Certified correlations of a spin-(½, 1, ½, ½) Heisenberg branched chain with four sites and two pendant spins per cell

Each cell n ∈ ℤ has spins aₙ, bₙ, cₙ and dₙ of lengths ½, 1, ½ and ½ (ħ = 1), and

H = Σₙ [aₙ·bₙ + bₙ·cₙ + bₙ·bₙ₊₁ + cₙ·dₙ].

Bound the mean of O = bₙ·bₙ₊₁, averaged over n, in every ground state, and then other correlations.

Bounds, including those on probabilities, are rounded outwards (lower ones down, upper ones up). Widths and probabilities come from the printed bounds.

The spectrum of O runs from −2 to 1. A matrix-product state of bond dimension χ = 48 has energy at most U = −3.0416 per cell. A ground state of H is a trial state for H + tΣₙO, so if that operator's energy is at least L(t), then t⟨O⟩ ≥ L(t) − U.

For t = −1, that operator is the sum of the translates of

K = a₂·b₂ + b₁·c₁ + c₁·d₁.

The sectors of K begin at −2.25 for total spin ½, −2.25 for 3/2, −0.75 for 5/2 and 1.25 for 7/2. So ⟨O⟩ ≤ (−2.25 + 3.0416)/(−1) ≤ −0.791.

Averaged over translations, any state's density matrix on the consecutive sites b₁, c₁, d₁, a₂, b₂, c₂, d₂, a₃, b₃ (written b₁…b₃) has equal marginals on its first and last five spins. Minimizing the energy over all such matrices, at round values of t picked with hindsight from the optimization below, gives:

t | L(t) | ⟨O⟩
−1 | −2.202 | ≤ −0.839
−0.5 | −2.600 | ≤ −0.883
−0.2 | −2.9313 | ≤ −0.551
1 | −4.475 | ≥ −1.434
2 | −5.861 | ≥ −1.410
5 | −10.150 | ≥ −1.422

With t optimized for each side, and shown rounded, the interval closes as follows. A longer cluster gave a lower L(0) and is left out. Each row rests on separate certificates, which are not printed. Widths are fractions of the operator's spectral range.

best cluster tried of each length, by L(0) | L(0) | best t (lower, upper) | ⟨O⟩ | width | time
b₁…b₂ | −3.643 | 5.94, −1.0 | −1.977 to −0.791 | 40% | 0.1 s
a₁…b₂ | −3.519 | 5.55, −0.9884 | −1.976 to −0.840 | 38% | 0.2 s
a₁…c₂ | −3.469 | 4.37, −0.8814 | −1.969 to −0.860 | 37% | 0.3 s
a₁…d₂ | −3.469 | 4.37, −0.8814 | −1.969 to −0.860 | 37% | 0.4 s
b₁…b₃ | −3.171 | 2.15, −0.672 | −1.410 to −0.906 | 17% | 2 s

Without any U, b₁…b₃ allows −1.501 to 1; with U = −2.24999 (χ = 1), −1.501 to −0.048; with U = −2.748 (χ = 2), −1.473 to −0.549; with U = −2.99 (χ = 4), −1.429 to −0.833; with U = −3.022 (χ = 8), −1.418 to −0.877.

The same method bounds other means. The last two columns, from the density matrix that gives L(0) and from the trial state, are uncertified.

operator | spectral range | proved on b₁…b₃ | width | at L(0) | trial state
aₙ·bₙ | 1.5 | −0.972 to −0.540 | 29% | −0.812 | −0.800
bₙ·cₙ | 1.5 | −0.818 to −0.179 | 43% | −0.536 | −0.527
bₙ·bₙ₊₁ | 3 | −1.410 to −0.906 | 17% | −1.223 | −1.116
cₙ·dₙ | 1 | −0.734 to −0.341 | 39% | −0.600 | −0.598
dₙ·aₙ₊₁ | 1 | −0.031 to 0.245 | 28% | 0.160 | 0.155
aₙ·cₙ | 1 | 0.025 to 0.25 | 23% | 0.204 | 0.199
bₙ·dₙ | 1.5 | 0.164 to 0.5 | 22% | 0.411 | 0.402
cₙ·aₙ₊₁ | 1 | −0.383 to 0.038 | 42% | −0.165 | −0.156
dₙ·bₙ₊₁ | 1.5 | −0.637 to −0.011 | 42% | −0.345 | −0.327

These averages over n have consequences. The spins aₙ and bₙ are entangled for at least some n, as −0.54 < −0.5, the limit for separable states. The spins bₙ and cₙ add up to ½ with mean probability 45.2 to 87.9%. The spins cₙ and dₙ are entangled for at least some n, as −0.341 < −0.25, and form a singlet with mean probability 59.1 to 98.4%. The signs of ⟨dₙ·aₙ₊₁⟩ and ⟨cₙ·aₙ₊₁⟩ stay open.